Exactly solvable pieces for the mixed-spin (1/2, 2) Heisenberg model on a modulated kagome lattice, J = (−2/3, −1/4, 1)

Spins 1/2 (A sites) and 2 (B and C sites) sit on an infinite kagome lattice with a periodic pattern of couplings. Its 2D cell has six sites (A1, A2, B1, B2, C1, C2), and B1(0,−1) is B1 shifted by (0,−1) cells. Each cell's twelve bonds form three symmetry classes:
class 1, J₁ = −2/3: A1–B1, A1–B2, A2–B1(0,−1), A2–B2 (making chains)
class 2, J₂ = −1/4: A1–C1, A1–C2, A2–C1(1,−1), A2–C2(1,0) (making chains)
class 3, J₃ = 1: B1–C1, B1–C1(1,0), B2–C2, B2–C2(1,0) (making chains)
H = Σ J Sᵢ·Sⱼ counts each bond once, with ħ = 1. Bound the ground-state energy per site, e.

Decimal bounds are rounded outwards (lower ones down, upper ones up). Gaps and percentages come from the printed numbers.

Let cₖ be the mean of ⟨S·S⟩ over class k. The classes have 2/3, 2/3 and 2/3 bonds per site, so e = −(4/9)c₁ − (1/6)c₂ + (2/3)c₃. An operator inequality on a small piece, averaged over its symmetry copies, constrains c₁, c₂ and c₃ in any state. Minimizing e under such constraints gives a lower bound. A piece's sites are numbered as listed, and a sum of spins shares its letter with its quantum number.

Single bonds allow −3/2 ≤ c₁, c₂ ≤ 1 for spins 1/2 and 2 and −6 ≤ c₃ ≤ 4 for spins 2 and 2, so e ≥ −83/18, with the optimum c = (1, 1, −6).

Stars.
(a) On the two-arm star {B1, C1, C1(1,0)}, K = S₂+S₃ and T = S₁+K give S₁·K = (1/2)T(T+1) − (1/2)K(K+1) − 3, with minimum −10 at (K, T) = (4, 2) (next −8 at (3, 1), then −7 at (4, 3)). Its two bonds of class 3 give 2c₃ ≥ −10, which the last optimum's −12 violates.
By c₁ ≤ 1, c₂ ≤ 1 and (a), e = (4/9)(−c₁) + (1/6)(−c₂) + (1/3)(2c₃) ≥ −4/9 − 1/6 − 10/3 = −71/18, now at c = (1, 1, −5).

Simplices gain nothing, as c = (1, 1, −5) still satisfies the one inequality kept for these pieces: c₁ + c₂ + c₃ ≥ −6, from equal weights on the triangle {A1, B1, C1}.

Pieces with weighted inner bonds.
(b) On the triangle {A1, B1, C1}, K = S₂+S₃ and T = S₁+K give −2S₁·K + S₂·S₃ = −T(T+1) + (3/2)K(K+1) − 21/4, with minimum −6 at (K, T) = (0, 1/2) and (1, 3/2) (next −5 at (2, 5/2), then −3 at (1, 1/2) and (3, 7/2)). Its bonds 1–2 (class 1), 1–3 (class 2) and 2–3 (class 3), counted with their weights, give −2c₁ − 2c₂ + c₃ ≥ −6, which the last optimum's −9 violates.
By c₁ ≤ 1, (a) and (b), e = (5/18)(−c₁) + (7/24)(2c₃) + (1/12)(−2c₁ − 2c₂ + c₃) ≥ −5/18 − 35/12 − 1/2 = −133/36, now at c = (1, −1/2, −5).

Trial states give upper bounds.
Put C1 and C2 down and A1, A2, B1 and B2 up in every cell. Then 0 of 4, 4 of 4 and 4 of 4 bonds are antiparallel, so c = (1, −1, −4) and e ≤ −53/18 < −2.9444.
On each antiparallel bond of class 3, with i up and j down, now apply exp(−2iθ SˣᵢSʸⱼ), and write s = sin θ, u = cos θ. These gates commute, and a partner of spin S shortens a site's mean spin by u^(2S). Summing 2S over a site's partners gives m = 0 (A1, A2) and 8 (B1, B2, C1, C2). With g = uᵐ⁻¹, a gated bond's ⟨S·S⟩ is multiplied by gᵢgⱼ + s(gᵢ + gⱼ), and any other's by u^(2S) for each partner that its ends don't share:
  c₁ = u⁸
  c₂ = −u⁸
  c₃ = −4u¹⁴ − 8su⁷
At s = 0.12, c ≈ (0.9436, −0.9436, −4.5263) and e ≤ −3.2796.

Each row keeps the pieces above it, except in the last column. Gaps run from the exact fractions above to the −3.2796 of the gated state, relative to its magnitude.
pieces added | inequalities kept for these pieces (the strongest for each left side) | e ≥ | gap | e ≥ from these and single bonds
single bonds | 6 | −4.6112 | 41% | −4.6112
stars | 12 | −3.9445 | 20% | −3.9445
simplices | 1 | −3.9445 | 20% | −4.6112
pieces with weighted inner bonds | 37 | −3.6945 | 13% | −3.8112
The last column also rests on:
  4c₁ + 5c₂ + 10c₃ ≥ −51, from weights 5 (1–2, 1–3, 1–4) and 4 (3–4) on the tailed triangle {C1, B1(−1,0), A1, B1}
  for pieces with weighted inner bonds, e = (52/225)(−c₁) + (1/5)(−2c₁ − 2c₂ + c₃) + (7/150)(4c₁ + 5c₂ + 10c₃) ≥ −52/225 − 6/5 − 119/50 = −343/90
Of the inequalities kept in all rows together, 46 aren't printed above, as no bound in the table needs them.

So −3.6945 ≤ e ≤ −3.2796. The gated state leaves slack 0.0564 in c₁ ≤ 1, 0.9474 in (a) and 1.4737 in (b). Multiplied by 5/18, 7/24 and 1/12, that is 3.8%, 66.6% and 29.6% of the gap of 0.4149. With e ≤ −3.2796, single bonds and the lettered inequalities force c₁ ≥ −0.494; −5.000 ≤ c₃ ≤ −4.288. Separable pairs have c₃ ≥ −4, so there are entangled bonds in class 3.

Varying J₂ alone needs no new inequality. The bound is then a broken line:
J₂ | optimal c | e ≥
−2 to −2/3 | (−1/2, 1, −5) | −28/9 + (2/3)J₂
−2/3 to 0 | (1, −1/2, −5) | −34/9 − (1/3)J₂